An electron in a layer with an electric field and a Robin wall: Temple and Lehmann bounds

In effective atomic units, H = −½ d²/dz² + 0.1z acts in the 1D continuum region 0 < z < 6, with ψ = 0 at z = 0 and ∂ψ/∂z = −½ψ at z = 6. The electric force is 0.1, towards the left wall. Enclose E, the second level.

Bounds, including intermediate ones, are rounded outwards (lower ones down, upper ones up). Gaps and percentages come from the printed numbers.

If E < ρ ≤ E₃, the third level, then (H − E)(H − ρ) ≥ 0. That gives Temple's E ≥ ⟨H⟩ − variance/(ρ − ⟨H⟩) whenever ⟨H⟩ < ρ. Since 0.1z ≥ 0, and the third level without it is at least 0.9349, E₃ ≥ 0.9349. Rounding down, take ρ = 0.93.

Put z = 6x and write ψ = f(x). On 0 < x < 1,
  Hf = [−5f″ + 216x f]/360.
The measure is dx, and f needs f(0) = 0 and f′(1) = −3f(1). The first four basis functions are
  f₁ = 5x − 4x²,  Hf₁ = 1/9 + 3x² − (12/5)x³
  f₂ = 6x² − 5x³,  Hf₂ = −1/6 + (5/12)x + (18/5)x³ − 3x⁴
  f₃ = 7x³ − 6x⁴,  Hf₃ = −(7/12)x + x² + (21/5)x⁴ − (18/5)x⁵
  f₄ = 8x⁴ − 7x⁵,  Hf₄ = −(4/3)x² + (35/18)x³ + (24/5)x⁵ − (21/5)x⁶
i, j | ⟨fᵢ, fⱼ⟩ | ⟨fᵢ, Hfⱼ⟩ | ⟨Hfᵢ, Hfⱼ⟩
1, 1 | 23/15 | 367/540 | 4594/14175
1, 2 | 31/30 | 209/420 | 2849/10800
2, 2 | 27/35 | 349/840 | 18973/75600
1, 3 | 16/21 | 491/1260 | 2417/10800
2, 3 | 17/28 | 7/20 | 17137/75600
3, 3 | 1/2 | 1307/4200 | 130249/594000
1, 4 | 25/42 | 2407/7560 | 5231/27000
2, 4 | 125/252 | 3/10 | 1709363/8316000
3, 4 | 19/45 | 38483/138600 | 82801/396000
4, 4 | 181/495 | 159583/623700 | 8929/42900

The 2×2 secular equation 365400ε² − 422100ε + 110323 = 0 has roots 0.39960 and 0.75559 (rounded up), so E ≤ 0.75559. Lehmann's vector, which maximizes the Temple bound, is near
  f = 5f₁ − 9f₂ = 25x − 74x² + 45x³,
  Hf = 37/18 − (15/4)x + 15x² − (222/5)x³ + 27x⁴,
with ⟨H⟩ = 44291/59112 ≈ 0.7493 and variance 0.03826. Subtracting 0.03826/0.1807 ≈ 0.2117 gives E ≥ 0.537.
The 3×3 secular equation ε³ − 2.487795ε² + 1.837358ε − 0.4007307 ≈ 0 has roots 0.39950, 0.74893 and 1.3394 (rounded up), so E ≤ 0.74893. Lehmann's vector is near
  f = 2f₁ − 3f₂ − f₃ = 10x − 26x² + 8x³ + 6x⁴,
  Hf = 13/18 − (2/3)x + 5x² − (78/5)x³ + (24/5)x⁴ + (18/5)x⁵,
with ⟨H⟩ = 3163/4185 ≈ 0.7558 and variance 0.03488. Subtracting 0.03488/0.1742 ≈ 0.2002 gives E ≥ 0.555.
The 4×4 secular equation ε⁴ − 4.8555556ε³ + 7.6948721ε² − 4.6973385ε + 0.93164142 ≈ 0 has roots 0.39796, 0.73522, 1.3322 and 2.3902 (rounded up), so E ≤ 0.73522. Lehmann's vector is near
  f = 4f₁ + 2f₂ − 24f₃ + 15f₄ = 20x − 4x² − 178x³ + 264x⁴ − 105x⁵,
  Hf = 1/9 + (89/6)x − 32x² + (803/30)x³ − (534/5)x⁴ + (792/5)x⁵ − 63x⁶,
with ⟨H⟩ ≈ 0.7366 and variance 0.003534. Subtracting 0.003534/0.1934 ≈ 0.0183 gives E ≥ 0.7183.

More polynomials close the gap, which is given relative to Δ = E₃ − E ≈ 0.527:
functions | Ritz upper | Temple with Ritz's vector | Lehmann lower | gap/Δ | seconds
2 | 0.76 | 0.52 | 0.53 | 0.44 | 0.002
3 | 0.75 | 0.40 | 0.55 | 0.38 | 0.003
4 | 0.736 | 0.702 | 0.720 | 0.030 | 0.004
5 | 0.7336 | 0.7284 | 0.7315 | 0.0040 | 0.005
7 | 0.7334787 | 0.7334641 | 0.7334687 | 1.9e-5 | 0.01
9 | 0.73347837 | 0.73347780 | 0.73347813 | 4.6e-7 | 0.01
12 | 0.7334783625418 | 0.7334783625157 | 0.7334783625318 | 1.9e-11 | 0.02

The lower bound that each floor gives, with four functions (the last is min Hψ/ψ for a polynomial with two nodes):
floor | ρ | Lehmann
potential's minimum | 0.9349 | 0.7204
local energy | 1.26 | 0.7330
At ρ = 0.93, raising the lower bound from 0.720 to 0.7334783625318 closes 84% of the 4-function gap.

Local-energy bounds on the same level with ∂ψ/∂z = −σψ at z = 6:
σ | lower | upper
0 | 0.66035 | 0.66036
0.2 | 0.69623 | 0.69624
2 | 0.80322 | 0.80323
∞ (ψ = 0) | 0.85584 | 0.85585